Lower bounds from smaller clusters, for charges (+4, −1, −1, −1) of masses (3, 3, 2, 1)

Four point charges move in continuous three-dimensional space, with H = Σ pᵢ²/2mᵢ + Σᵢ<ⱼ qᵢqⱼ/rᵢⱼ and ħ = 1. Particles 1 to 4 have charges +4, −1, −1, −1 and masses 3, 3, 2, 1. E is the bottom of the spectrum, at zero total momentum. Labels such as 12 name groups of particles. Bound E by splitting H.

Bounds are rounded outwards (lower ones down, upper ones up). Gaps, and percentages of them, come from the printed numbers.

If H is split into pieces, E is at least the sum of their ground energies. An attraction −g/r with kinetic energy νk²/2, where the momentum k is conjugate to the separation, has the ground energy −g²/(2ν). An isolated pair has ν = 1/mᵢ + 1/mⱼ:
attracting pairs | g | ν | energy alone
12 | 4 | 2/3 | −12
13 | 4 | 5/6 | −9.6
14 | 4 | 4/3 | −6

Drop the repulsions (23, 24, 34) and divide each particle's kinetic energy equally among its attractions. Rounded down, the pairs get ν₁₂ = 4/9; ν₁₃ = 11/18; ν₁₄ = 10/9, so E ≥ −½[16/(4/9) + 16/(11/18) + 16/(10/9)] ≥ −38.291. Better, particle 1 gives 0.75 to 12 and 0.25 to 13. Then ν₁₂ = ν₁₃ = 7/12; ν₁₄ = 1, and E ≥ −½[2 × 16/(7/12) + 16/1] ≥ −35.429.

At zero total momentum p₁ can be eliminated, and any combination Σcₙpₙ with cⱼ − cᵢ = 1 (and c₁ = 0) is conjugate to the separation of i and j. A semidefinite program picks
k₁₂ = p₂ + 0.28p₃ + 0.32p₄, ν₁₂ = 0.627
k₁₃ = 0.19p₂ + p₃ + 0.22p₄, ν₁₃ = 0.768
k₁₄ = 0.08p₂ + 0.09p₃ + p₄, ν₁₄ = 1.225
To three decimals, Σνk² is 0.663p₂² + 0.827p₃² + 1.326p₄² + 0.661p₂·p₃ + 0.661p₂·p₄ + 0.671p₃·p₄, and twice the kinetic energy is 0.667p₂² + 0.833p₃² + 1.333p₄² + 0.667p₂·p₃ + 0.667p₂·p₄ + 0.667p₃·p₄. Unrounded, the latter minus the former is positive semidefinite. So E ≥ −½[16/0.627 + 16/0.768 + 16/1.225] ≥ −29.707.

A triple can also keep part of a repulsion. Each takes a positive part of the kinetic form, which fixes its three ν (rounded here, with their shares of the isolated values; the rest of each is spent in triples that lack that pair). Its energy is at least inf (hφ)/φ for its Hamiltonian h and any φ > 0 (Barta). Here log φ is a polynomial of 255 terms in compactified distances, and Bernstein expansions verify the infimum. With optimized shares:
123: potential −2.76/r₁₂ − 2.68/r₁₃ + 1/r₂₃, with ν₁₂ = 0.4568 (69%), ν₁₃ = 0.5450 (65%), ν₂₃ = 0.4907 (59%). Its pair 12 alone would have −8.338, and the triple is above −12.1828.
124: potential −1.24/r₁₂ − 1.92/r₁₄ + 1/r₂₄, with ν₁₂ = 0.2047 (31%), ν₁₄ = 0.5945 (45%), ν₂₄ = 0.4871 (37%). Its pair 12 alone would have −3.756, and the triple is above −4.7526.
134: potential −1.32/r₁₃ − 2.08/r₁₄ + 1/r₃₄, with ν₁₃ = 0.2792 (34%), ν₁₄ = 0.6941 (52%), ν₃₄ = 0.6349 (42%). Its pair 13 alone would have −3.120, and the triple is above −4.3172.
So E ≥ −12.1828 − 4.7526 − 4.3172 ≥ −21.253.

From above, 200 correlated Gaussians give E ≤ −21.056, in ball arithmetic. Relative to that energy:
pieces | E ≥ | gap | seconds
pairs, equal shares | −38.291 | 82% | –
pairs, tuned shares | −35.429 | 68% | –
pairs, mixed momenta | −29.707 | 41% | 0.04
triples | −21.253 | 0.94% | 54
Thus −21.253 ≤ E ≤ −21.056, from the row for triples. Triples close 98% of the gap that pairs leave.

The rest is uncertified. The triples' own trial energies add up to −21.201, so up to about 26% of their gap comes from bounding them, and the rest from the splitting. With the repulsions dropped, the best triples would give about −29.3. In the Gaussian state the repulsion is 3.22 (23), 1.87 (24) and 1.72 (34), or 79% of the pairs' gap of 8.651. Each triple's mean in that state exceeds its bound. The last column is the loss, relative to |E|, of the best splitting without that triple and its copies.
triple | mean | excess, over all copies | loss without it
123 | −12.1158 | 0.0670 | 17%
124 | −4.6873 | 0.0653 | 10%
134 | −4.2539 | 0.0633 | 9.1%

The relaxations' optimal ⟨1/r⟩, beside the Gaussian state's:
pairs | coupling | pairs' optimum | triples' optimum | Gaussians
12 | −4 | 6.38 | 5.8 | 5.76
13 | −4 | 5.21 | 4.3 | 4.34
14 | −4 | 3.27 | 2.2 | 2.13
23 | +1 | dropped | 3.2 | 3.22
24 | +1 | dropped | 1.9 | 1.87
34 | +1 | dropped | 1.7 | 1.72